Bounds on the addition energy of a seven-site cluster with 14 bonds in the Hubbard model

The seven sites have one orbital each, and the 14 bonds are 1–2–…–7, 1–3, 1–4, 1–5, 1–6, 1–7, 2–7, 3–6 and 4–7. The Hamiltonian is H = −t Σ hᵢⱼ + U Σ nᵢ↑nᵢ↓, where hᵢⱼ = Σσ (c†ᵢσ cⱼσ + h.c.) hops along a bond. Here t = 1 and U = 4, so energies are in units of t.

E(N) is the lowest energy of this finite lattice model with N electrons and any spin. We bound Δ = E(6) + E(4) − 2E(5).

Bounds are rounded outwards (lower ones down, upper ones up). Differences and percentages come from the printed numbers.

The one-electron levels are −4.1563, −0.7321, 0 (twice), 0.6309, 1.5254 and 2.7321, so five free electrons leave an open shell, with one in the two orbitals at 0.

energy | N = 4 | N = 5 | N = 6 | second difference
free electrons | −9.7768 | −9.7768 | −9.7768 | 0.0000
least interaction energy | 0 | 0 | 0 | 0
best determinant found (upper bounds) | −7.568 | −7.026 | −6.482 | 0.002
Lanczos vector (upper bounds) | −8.022 | −7.453 | −6.938 | −0.054

The Lanczos vectors have spins 0, 1/2 and 0. To prove Δ < 0, a lower bound on E(5) must exceed the mean of its neighbours' upper bounds, −7.48. For each N we minimize ⟨H⟩ over moments for which ⟨A†B⟩ is a positive semidefinite matrix and ⟨A†(Σnᵢ − N)⟩ = 0, averaging over the eight permutations of the sites that preserve H, and verify the dual solution in interval arithmetic. For N = 5 every multiplet has a member with total Sᶻ = ½, so that is fixed too. At odd N, operators that lead to an impossible sector are set to annihilate the state. Rung 0 draws A and B from 1, cᵢσ, nᵢ, nᵢ↑nᵢ↓, cᵢ↑cᵢ↓ and the spins Sᵢ, and each later rung adds a family, all together with adjoints, spin-rotated images and i ↔ j.

rung | added | most moments | seconds | E(4) ≥ | E(5) ≥ | E(6) ≥ | Δ ≥ | Δ ≤
0 | – | 91 | 0.1 | −9.777 | −9.777 | −9.777 | −4.648 | 4.594
1 | nᵢ↓cᵢ↑ on the 7 sites | 127 | 0.1 | −8.705 | −8.413 | −7.841 | −1.640 | 1.866
2 | Sᶻᵢcⱼ↑ + S⁻ᵢcⱼ↓ on the 14 bonds | 364 | 0.5 | −8.306 | −7.919 | −7.213 | −0.613 | 0.878
3 | Sᶻᵢcₖ↑ + S⁻ᵢcₖ↓ on the 7 pairs i, k two bonds apart | 557 | 1.2 | −8.127 | −7.703 | −7.033 | −0.254 | 0.446
4 | c†ⱼ↓cᵢ↑cᵢ↓ on the 14 bonds | 922 | 1.9 | −8.117 | −7.688 | −7.015 | −0.226 | 0.416
5 | nᵢcⱼ↑ on the 14 bonds | 1346 | 7.1 | −8.082 | −7.636 | −6.987 | −0.163 | 0.312
6 | c†ᵢσ cⱼσ′ and cᵢσ cⱼσ′ on the 14 bonds | 1449 | 7.9 | −8.074 | −7.628 | −6.985 | −0.153 | 0.296

No rung decides the sign of Δ, which the trial states put at −0.054. The last brackets on the three energies are 0.052, 0.175 and 0.047 wide, which makes that on Δ 0.449 wide, or 831% of the trial states' |Δ|.

Rung 6 gives these bounds when it is told less about the sector. With only the mean number fixed, it admits an equal mixture of 4 and 6 electrons, so no list of operators could prove Δ < 0.

rung 6 with | E(4) ≥ | E(5) ≥ | E(6) ≥ | Δ ≥ | Δ ≤
no condition on Sᶻ | −8.074 | −7.638 | −6.985 | −0.153 | 0.316
only ⟨Σnᵢ⟩ = N | −8.077 | −7.640 | −6.985 | −0.156 | 0.320

These are some of the last rung's uncertified moments, with the symmetry-averaged trial states' in brackets.

moment | N = 4 | N = 5 | N = 6
⟨n₁⟩ | 0.495 (0.496) | 0.536 (0.551) | 0.591 (0.582)
⟨n₂⟩ | 0.771 (0.833) | 0.780 (0.872) | 0.911 (0.914)
⟨n₃⟩ | 0.491 (0.459) | 0.726 (0.676) | 0.897 (0.897)
Σ⟨nᵢ↑nᵢ↓⟩ | 0.223 (0.260) | 0.293 (0.354) | 0.424 (0.436)

Around other electron numbers, rung 6 gives:

N | E(N) ≥ | E(N) ≤ | Δ ≥ | trial Δ | Δ ≤
2 | −7.846 | −7.845 | – | – | –
3 | −8.300 | −8.299 | 0.678 | 0.731 | 0.733
4 | −8.074 | −8.022 | 0.116 | 0.292 | 0.396
5 | −7.628 | −7.453 | −0.153 | −0.054 | 0.296
6 | −6.985 | −6.938 | 1.292 | 1.682 | 1.776
7 | −4.956 | −4.741 | 0.433 | 0.611 | 1.041
8 | −2.064 | −1.933 | 0.366 | 0.720 | 0.982
9 | 1.456 | 1.595 | – | – | –